Weighted cluster bounds for the infinite-U Hubbard model on the rectangular lattice at n = 3/4

Spin-½ electrons move on an infinite two-dimensional lattice, and the operators c are projected so that no site is doubly occupied. The bond vectors, in the lattice basis, are of two types:
  α (chains): (1,0), with t = 1
  β (between chains): (0,1), with t = 0.7
Each site has four bonds.

  H = −Σ_bonds t T_ij,

with T_ij = Σ_σ (c†_iσ c_jσ + h.c.) and n_i = n_i↑ + n_i↓. There are n = 3/4 electrons per site, and e is the ground-state energy per site. How well do clusters of 2 to 10 sites bound e from below?

Bounds are rounded outwards (lower ones down, upper ones up), and a tiny safety margin can shift even round values. Unless stated otherwise, gaps and percentages come from the printed numbers.

Single bonds. Sharing each site's terms equally among its bonds writes H − μ Σ n_i, with μ = 3, as a sum of two-site operators h.
  α, 1 per cell: h = −T_12 − 0.75(n_1 + n_2). With N = 0 to 2 electrons the lowest levels are 0, −1.75 and −1.5.
  β, 1 per cell: h = −0.7 T_12 − 0.75(n_1 + n_2). The levels are 0, −1.45 and −1.5.
A cell has ⟨Σ n_i⟩ = 0.75, so e ≥ −1.75 − 1.5 + 3 × 0.75 = −1.0000.

Upper bounds come from trial states. Uncorrelated sites, filled at random, have energy 0. A Fermi sea with one fixed spin direction on each site (a net spin of 0.38 per site) gives e ≤ −0.5635. Separate strips holding 7/8 of the bonds, in matrix-product states of bond dimension 50, give e ≤ −0.5237. A gap is the distance from a lower bound to −0.5635, relative to the energy 0.5635 gained over the uncorrelated sites.

Anderson's clusters. Averaging a ground state over the lattice's symmetries keeps its energy and gives equivalent terms equal means. So if a cluster operator h has the same total coefficient, for each type of term, as one cell of H − μ Σ n_i, then e − 0.75μ = ⟨h⟩, which is at least the lowest level λ of h over all sectors of particle number and Sᶻ. Each bound has its own best μ, and a cluster's means refer to a mixture of the lowest states of h with the right density. The table gives the lower bound on e when each total is shared equally, and when the shares are optimized. Sites are named by position, so 10 is the site at (1,0).
row | sites | shape | bonds | largest sector | equal weights | optimized | gap | seconds
(a) | 00 01 10 | path | 1α 1β | 6 | −0.9155 | −0.8501 | 51% | <0.1
(b) | 00 01 10 11 | 4-ring | 2α 2β | 12 | −0.8501 | −0.8501 | 51% | <0.1
(c) | 01 10 11 21 | star | 2α 1β | 12 | −0.9950 | −0.8501 | 51% | <0.1
(d) | 00 01 10 11 20 | 4-ring, one dangling site | 3α 2β | 30 | −0.8146 | −0.7712 | 37% | <0.1
(e) | 01 10 11 12 21 | star | 2α 2β | 30 | −0.8910 | −0.7640 | 36% | <0.1
(f) | 00 01 10 11 20 21 | two 4-rings | 4α 3β | 90 | −0.7396 | −0.7241 | 29% | <0.1
(g) | 01 02 10 11 12 21 | 4-ring, two dangling sites | 3α 3β | 90 | −0.8204 | −0.7322 | 30% | 0.2
(h) | 00 01 10 11 20 21 30 | two 4-rings, one dangling site | 5α 3β | 210 | −0.7549 | −0.7109 | 26% | 0.3
(i) | 00 01 02 10 11 12 21 | two 4-rings, one dangling site | 4α 4β | 210 | −0.7441 | −0.7046 | 25% | 0.3
(j) | 00 01 10 11 20 21 30 31 | three 4-rings | 6α 4β | 560 | −0.7392 | −0.7037 | 25% | 0.3
(k) | 01 10 11 12 20 21 22 31 | two 4-rings, two dangling sites | 5α 4β | 560 | −0.7655 | −0.6855 | 22% | 0.4
(l) | 00 01 02 10 11 12 20 21 22 | four 4-rings | 6α 6β | 1680 | −0.7003 | −0.6730 | 19% | 0.8
(m) | 01 02 10 11 12 20 21 22 31 | three 4-rings, one dangling site | 6α 5β | 1680 | −0.7297 | −0.6707 | 19% | 3
(n) | 00 01 10 11 20 21 30 31 40 41 | four 4-rings | 8α 5β | 4200 | −0.7076 | −0.6874 | 22% | 3
(o) | 01 02 10 11 12 13 20 21 22 31 | three 4-rings, two dangling sites | 6α 6β | 4200 | −0.7466 | −0.6643 | 18% | 20
With equal weights (c), (e), (g), (h), (i), (k), (n) and (o) each lose to some smaller cluster. Optimized, (k) with 8 sites beats every equal-weight row. At equal size, optimized (e) beats (d), (k) beats (j), (m) beats (l) and (o) beats (n) despite having fewer bonds.

Number the sites as listed, from 1. Row (a) has bonds α 13, β 12. Its optimized weights, at μ = 3.4, round to
  h = −T_13 − 0.7 T_12 − 1.7 n_1 − 0.7 n_2 − n_3.
With 0, 1, 2, … electrons the lowest levels are about 0.00, −2.59, −3.400, −3.400. The proved minimum gives e ≥ −3.4001 + 3.4 × 0.75 = −0.8501.

Row (e) has bonds α 13 35, β 23 34. Its optimized weights, at μ = 1.47, round to
  h = −(T_13 + T_35)/2 − 0.7(T_23 + T_34)/2 − 0.23(n_1 + n_5)/2 − 0.13(n_2 + n_4)/2 − 1.11 n_3.
The levels are about 0.00, −1.60, −1.858, −1.865, −1.867, −1.47. The proved minimum gives e ≥ −1.8670 + 1.47 × 0.75 = −0.7645. A separate certificate, not shown, has less rounded coefficients, and its own minimum over all particle numbers gives −0.7640.

Row (f) has bonds α 13 24 35 46, β 12 34 56. Its optimized weights, at μ = 1.79, round to
  h = −(T_13 + T_24 + T_35 + T_46)/4 − 0.3(T_12 + T_56)/2 − 0.4 T_34 − 0.73(n_1 + n_2 + n_5 + n_6)/4 − 1.06(n_3 + n_4)/2.
The levels are about 0.00, −1.09, −1.68, −1.94, −2.067, −2.066, −1.79. The proved minimum gives e ≥ −2.0674 + 1.79 × 0.75 = −0.7249. A separate certificate with less rounded coefficients gives −0.7241.

Row (m) has bonds α 14 25 36 47 58 79, β 12 34 45 67 78. In its certificate, at μ = 1.74, h is the sum over rows of the coefficient times the average of the operators.
operators | equal share | mean at equal shares (uncertified) | optimized coefficient, rounded
T_ij on α bonds, total −1:
  T_14 | 1/6 | 0.43 | −0.18
  T_25 | 1/6 | 0.56 | −0.08
  T_36 | 1/6 | 0.34 | −0.08
  T_47 | 1/6 | 0.44 | −0.39
  T_58 | 1/6 | 0.47 | −0.15
  T_79 | 1/6 | 0.40 | −0.12
T_ij on β bonds, total −0.7:
  T_12 | 1/5 | 0.38 | −0.05
  T_34 | 1/5 | 0.39 | −0.15
  T_45 | 1/5 | 0.41 | −0.22
  T_67 | 1/5 | 0.49 | −0.12
  T_78 | 1/5 | 0.41 | −0.16
n_i, total −1.74:
  n_1 | 1/9 | 0.80 | −0.08
  n_2 | 1/9 | 0.75 | −0.06
  n_3 | 1/9 | 0.82 | −0.09
  n_4 | 1/9 | 0.66 | −0.55
  n_5 | 1/9 | 0.64 | −0.24
  n_6 | 1/9 | 0.79 | −0.09
  n_7 | 1/9 | 0.61 | −0.46
  n_8 | 1/9 | 0.78 | −0.14
  n_9 | 1/9 | 0.89 | −0.03
The levels are about 0.00, −1.01, −1.49, −1.70, −1.85, −1.945, −1.977, −1.976, −1.953, −1.74. The proved minimum gives e ≥ −1.9768 + 1.74 × 0.75 = −0.6718. A separate certificate with less rounded coefficients gives −0.6707. Equal weights let ⟨n_9⟩ exceed ⟨n_7⟩ by 0.28, and the optimum brings both to about 0.75.

Reweighting (m) gains 0.0590, or 35% of its gap at equal weights. By the unrounded bounds of separate runs, reweighting only n_i gives 58% of that gain and only T_ij gives 16%.

The gap 0.1072 of (m) splits among the terms of H by the difference of their uncertified means:
term | coefficient per site | mean in the bound | in the best trial state | part of the gap
T_ij on α bonds | −1 | 0.412 | 0.363 | 0.049
T_ij on β bonds | −0.7 | 0.370 | 0.287 | 0.058

Result: −0.6643 ≤ e ≤ −0.5635, a gap of 18%. The lower bound comes from row (o), by a separate certificate that is not shown.